How many bosons? The ground state of the Bose–Hubbard model on an open chain of three sites

The bonds ⟨ij⟩ are 1–2, 2–3. Any number N of bosons have H = −Σ t(bᵢ†bⱼ + bⱼ†bᵢ) + Σ U nᵢ(nᵢ − 1)/2 − μN. Enclose the lowest eigenvalue E₀ for
  t = 1; U = 16; μ = 13

Bounds are rounded outwards (lower ones down, upper ones up). Percentages come from the rounded numbers as printed.

For positive ψ and no positive off-diagonal element, the least ratio Hψ/ψ is a lower bound (Barta). For one boson, the hopping maps (5, 7, 5) to (−7, −10, −7), so it gives each boson at least −10/7. The energy is thus at least −(101/7)N plus 16 times the number of pairs that share a site when the bosons are spread evenly. For N = 0, 1, 2, … that is 0, −101/7, −202/7, −303/7, −292/7, −281/7, −270/7, and this convex bound rises from there. Within each sector below, H is written without −μN, and E(N) is its lowest level.

Take N = 3. Use the symmetric wavefunction ψ of the N positions, labelled by the sites' occupations. A hop from a site with n bosons then carries a factor n. No off-diagonal element is positive, so by Perron–Frobenius some ground state is nonnegative and has every symmetry. Up to the site permutation (1 3), the amplitudes (with their weights) are ψ₁ on 300 (2), ψ₂ on 210 (6), ψ₃ on 201 (6), ψ₄ on 120 (6), ψ₅ on 111 (6), ψ₆ on 030 (1). The weight w counts the configurations that share an amplitude, times N!/Π nᵢ!. H is symmetric for the squared norm Σ wψ², and ⟨H⟩ = Σ wψ(Hψ)/Σ wψ². On the amplitudes, H acts as
  (Hψ)₁ = 48ψ₁ − 3ψ₂
  (Hψ)₂ = −ψ₁ + 16ψ₂ − ψ₃ − 2ψ₄
  (Hψ)₃ = −ψ₂ + 16ψ₃ − 2ψ₅
  (Hψ)₄ = −2ψ₂ + 16ψ₄ − 2ψ₅ − ψ₆
  (Hψ)₅ = −2ψ₃ − 2ψ₄
  (Hψ)₆ = −6ψ₄ + 48ψ₆
ψ = (1, 1, 5, 5, 39, 1) gives Hψ = (45, 0, 1, −1, −20, 18), with ratios of about 45, 0, 0.2, −0.2, −0.51, 18. The least gives E(3) ≥ −20/39 ≥ −0.5129, and ⟨H⟩ = (90 + 30 − 30 − 4680 + 18)/(2 + 6 + 150 + 150 + 9126 + 1) = −1524/3145 ≤ −0.4845. With μ that is [−39.5129, −39.4845].

Take N = 4. The amplitudes (with their weights) are ψ₁ on 400 (2), ψ₂ on 310 (8), ψ₃ on 301 (8), ψ₄ on 220 (12), ψ₅ on 211 (24), ψ₆ on 202 (6), ψ₇ on 130 (8), ψ₈ on 121 (12), ψ₉ on 040 (1). Now
  (Hψ)₁ = 96ψ₁ − 4ψ₂
  (Hψ)₂ = −ψ₁ + 48ψ₂ − ψ₃ − 3ψ₄
  (Hψ)₃ = −ψ₂ + 48ψ₃ − 3ψ₅
  (Hψ)₄ = −2ψ₂ + 32ψ₄ − 2ψ₅ − 2ψ₇
  (Hψ)₅ = −ψ₃ − ψ₄ + 16ψ₅ − ψ₆ − 2ψ₈
  (Hψ)₆ = −4ψ₅ + 32ψ₆
  (Hψ)₇ = −3ψ₄ + 48ψ₇ − 3ψ₈ − ψ₉
  (Hψ)₈ = −4ψ₅ − 2ψ₇ + 16ψ₈
  (Hψ)₉ = −8ψ₇ + 96ψ₉
ψ = (1, 1, 2, 3, 23, 5, 3, 31, 1) gives Hψ = (92, 36, 26, 42, 296, 68, 41, 398, 72), with ratios of about 92, 36, 13, 14, 12.87, 13.6, 13.67, 12.84, 72. The least gives E(4) ≥ 398/31 ≥ 12.8387, and ⟨H⟩ = (184 + 288 + 416 + 1512 + 163392 + 2040 + 984 + 148056 + 72)/(2 + 8 + 32 + 108 + 12696 + 150 + 72 + 11532 + 1) ≤ 12.8834. With μ that is [−39.1613, −39.1166].

Take N = 5. The amplitudes (with their weights) are ψ₁ on 500 (2), ψ₂ on 410 (10), ψ₃ on 401 (10), ψ₄ on 320 (20), ψ₅ on 311 (40), ψ₆ on 302 (20), ψ₇ on 230 (20), ψ₈ on 221 (60), ψ₉ on 212 (30), ψ₁₀ on 140 (10), ψ₁₁ on 131 (20), ψ₁₂ on 050 (1). Now
  (Hψ)₁ = 160ψ₁ − 5ψ₂
  (Hψ)₂ = −ψ₁ + 96ψ₂ − ψ₃ − 4ψ₄
  (Hψ)₃ = −ψ₂ + 96ψ₃ − 4ψ₅
  (Hψ)₄ = −2ψ₂ + 64ψ₄ − 2ψ₅ − 3ψ₇
  (Hψ)₅ = −ψ₃ − ψ₄ + 48ψ₅ − ψ₆ − 3ψ₈
  (Hψ)₆ = −2ψ₅ + 64ψ₆ − 3ψ₉
  (Hψ)₇ = −3ψ₄ + 64ψ₇ − 3ψ₈ − 2ψ₁₀
  (Hψ)₈ = −2ψ₅ − ψ₇ + 32ψ₈ − 2ψ₉ − 2ψ₁₁
  (Hψ)₉ = −2ψ₆ − 4ψ₈ + 32ψ₉
  (Hψ)₁₀ = −4ψ₇ + 96ψ₁₀ − 4ψ₁₁ − ψ₁₂
  (Hψ)₁₁ = −6ψ₈ − 2ψ₁₀ + 48ψ₁₁
  (Hψ)₁₂ = −10ψ₁₀ + 160ψ₁₂
ψ = (1, 1, 1, 1, 6, 4, 3, 32, 39, 1, 10, 1) gives Hψ = (155, 90, 71, 41, 186, 127, 91, 911, 1112, 43, 286, 150), with ratios of about 155, 90, 71, 41, 31, 31.75, 30.33, 28.47, 28.51, 43, 28.6, 150. The least gives E(5) ≥ 911/32 ≥ 28.4687, and ⟨H⟩ = (310 + 900 + 710 + 820 + 44640 + 10160 + 5460 + 1749120 + 1301040 + 430 + 57200 + 150)/(2 + 10 + 10 + 20 + 1440 + 320 + 180 + 61440 + 45630 + 10 + 2000 + 1) ≤ 28.5509. With μ that is [−36.5313, −36.4491].

Every untreated N is above −39.4845 by the first list. Comparing the intervals, the ground state has N = 3.

Hence −39.5129 ≤ E₀ ≤ −39.4845, a gap of 0.072% of the trial energy's depth below the vacuum (at 0). Numerically (uncertified) E₀ ≈ −39.4951, so the lower bound has 63% of the slack.